The order of the low levels of He₄⁶⁺ (triangle with a long tail, R = 1.25 bohr)

Two electrons move in the continuum around fixed nuclei: He(1), He(2) and He(3) form an equilateral triangle of side R, and He(4) is a distance 2R beyond He(3), on the line from the triangle's centre, where R = 1.25. In atomic units Ĥ = h₁ + h₂ + 1/r₁₂, with h = −∇²/2 − 2/r_He(1) − 2/r_He(2) − 2/r_He(3) − 2/r_He(4). Energies omit the nuclear repulsion, 3·4/1.25 + 4/2.5 + 2·4/3.637 ≈ 13.400. The point group is C2v, with He(1) at (0, 0.63, −1.17), He(2) at (0, −0.63, −1.17), He(3) at (0, 0, −0.08) and He(4) at (0, 0, 2.42). Levels are numbered 1¹A₁, 2¹A₁, … in each sector. How much of their order can be proved?

Bounds are rounded outwards (lower ones down, upper ones up). Gaps come from the printed numbers.

The states of h below −1.88 are counted by the eigenvalues above 1 of its Birman–Schwinger kernel. Expanding that in 1540 Sturmians, with a bound on the rest, shows that eigenvalue number 18 is at most 0.98, so there are only 17: 8×a₁ + 4×b₂ + 4×b₁ + a₂. Gaussian orbitals |i⟩ approximate those, and 5×a₁ + a₂ + 2×b₂ + 2×b₁ more allow for correlation. Bounds on their residuals prove h ≥ Σ eᵢ|i⟩⟨i| − 1.88(1 − P), where P projects on all 27. These are the main ones used below, with their radius about the centre of charge, their mean inverse distance from each kind of centre (which shows where they sit) and their e:

orbital | √⟨r²⟩ | ⟨1/r_He(1)⟩ | ⟨1/r_He(3)⟩ | ⟨1/r_He(4)⟩ | e
1a₁ | 1.11 | 1.30 | 1.45 | 0.32 | −6.601
2a₁ | 1.19 | 1.07 | 1.68 | 0.36 | −5.001
1b₂ | 1.47 | 1.51 | 0.81 | 0.28 | −4.855
3a₁ | 2.39 | 0.31 | 0.47 | 1.90 | −3.947
1b₁ | 1.5 | 0.78 | 0.83 | 0.31 | −3.627
4a₁ | 2.0 | 0.60 | 0.74 | 0.51 | −3.058
2b₂ | 1.7 | 0.66 | 0.75 | 0.40 | −2.919

Without repulsion a configuration has its bare energy, the sum of its e. A state with an electron outside P is only known to lie above −6.601 − 1.88 = −8.481, a ceiling on every bound from these orbitals. Bazley's projection restores part of the repulsion: by Cauchy–Schwarz, 1/r₁₂ is at least the operator that is (Q r₁₂ Q)⁻¹ on a set Q of configurations and 0 elsewhere, so that replacement lowers every level. Here Q holds all 729 products, and the true Ĥ in the same space gives upper bounds (20 s). Each gap is relative to the level's distance below the one-electron ion at −6.599.

level | leading configuration (uncertified) | its bare energy | lower | upper | gap
1¹A₁ | (1a₁)² 98% | −6.601 − 6.601 = −13.202 | −12.146 | −12.092 | 0.98%
1³A₁ | 1a₁ 2a₁ 99% | −6.601 − 5.001 = −11.602 | −10.869 | −10.851 | 0.42%
1³B₂ | 1a₁ 1b₂ over 99% | −6.601 − 4.855 = −11.456 | −10.714 | −10.696 | 0.44%
2¹A₁ | 1a₁ 2a₁ 85% | −6.601 − 5.001 = −11.602 | −10.519 | −10.443 | 2.0%
1¹B₂ | 1a₁ 1b₂ 95% | −6.601 − 4.855 = −11.456 | −10.395 | −10.323 | 1.9%
2³A₁ | 1a₁ 3a₁ 99% | −6.601 − 3.947 = −10.548 | −10.204 | −10.198 | 0.17%
3¹A₁ | 1a₁ 3a₁ 88% | −6.601 − 3.947 = −10.548 | −10.181 | −10.164 | 0.48%
1³B₁ | 1a₁ 1b₁ 98% | −6.601 − 3.627 = −10.228 | −9.544 | −9.528 | 0.55%
1¹B₁ | 1a₁ 1b₁ 96% | −6.601 − 3.627 = −10.228 | −9.426 | −9.386 | 1.4%
2³B₂ | 2a₁ 1b₂ 99% | −5.001 − 4.855 = −9.856 | −9.151 | −9.132 | 0.75%
4¹A₁ | (2a₁)² 74% | −5.001 − 5.001 = −10.002 | −9.143 | −9.093 | 2.0%
3³A₁ | 1a₁ 4a₁ 98% | −6.601 − 3.058 = −9.659 | −9.120 | −9.103 | 0.68%
2¹B₂ | 2a₁ 1b₂ 50% | −5.001 − 4.855 = −9.856 | −9.091 | −9.062 | 1.2%
5¹A₁ | 1a₁ 4a₁ 92% | −6.601 − 3.058 = −9.659 | −9.048 | −9.001 | 2.0%
3³B₂ | 1a₁ 2b₂ 95% | −6.601 − 2.919 = −9.520 | −8.961 | −8.933 | 1.2%

The same calculation puts every other level at −8.833 or above, so exactly 8·1 + 7·3 = 29 states lie lower, counting each level's spin and spatial degeneracy. The proved order is 1¹A₁ < 1³A₁ < 1³B₂ < 2¹A₁ < 1¹B₂ < 2³A₁ < 3¹A₁ < 1³B₁ < 1¹B₁ < {2³B₂, 4¹A₁, 3³A₁} < 2¹B₂ < 5¹A₁ < 3³B₂, with chains of overlapping enclosures in braces. Within braces, 2³B₂ lies below 3³A₁. Repulsion puts 3³A₁ below 2¹B₂, although 1a₁ 4a₁ starts 0.197 above 2a₁ 1b₂.

Separate Temple–Lehmann bounds with correlated Gaussians narrow 1¹A₁ to [−12.0971279, −12.0970810], 1³A₁ to [−10.852878, −10.852660], 1³B₂ to [−10.6975135, −10.6974681], 2¹A₁ to [−10.45132, −10.45097] and 3¹A₁ to [−10.16625, −10.16574].

Where one configuration makes up at least half of both a triplet and a singlet of the same symmetry, the best of these enclosures test Hund's rule. The means are those of the pure configuration in each spin:

configuration | levels | ⟨r₁₂⟩ | ⟨1/r₁₂⟩ | singlet − triplet | lower level
1a₁ 2a₁ | 1³A₁, 2¹A₁ | 1.48, 1.04 | 0.766, 1.30 | [0.401340, 0.401908] | triplet
1a₁ 1b₂ | 1³B₂, 1¹B₂ | 1.47, 1.07 | 0.773, 1.25 | [0.3024681, 0.3745135] | triplet
1a₁ 3a₁ | 2³A₁, 3¹A₁ | 3.09, 3.08 | 0.352, 0.366 | [0.03175, 0.03826] | triplet
1a₁ 1b₁ | 1³B₁, 1¹B₁ | 1.60, 1.40 | 0.725, 0.916 | [0.102, 0.158] | triplet
2a₁ 1b₂ | 2³B₂, 2¹B₂ | 1.54, 1.39 | 0.740, 0.983 | [0.041, 0.089] | triplet
1a₁ 4a₁ | 3³A₁, 5¹A₁ | 2.07, 2.02 | 0.573, 0.704 | [0.055, 0.119] | triplet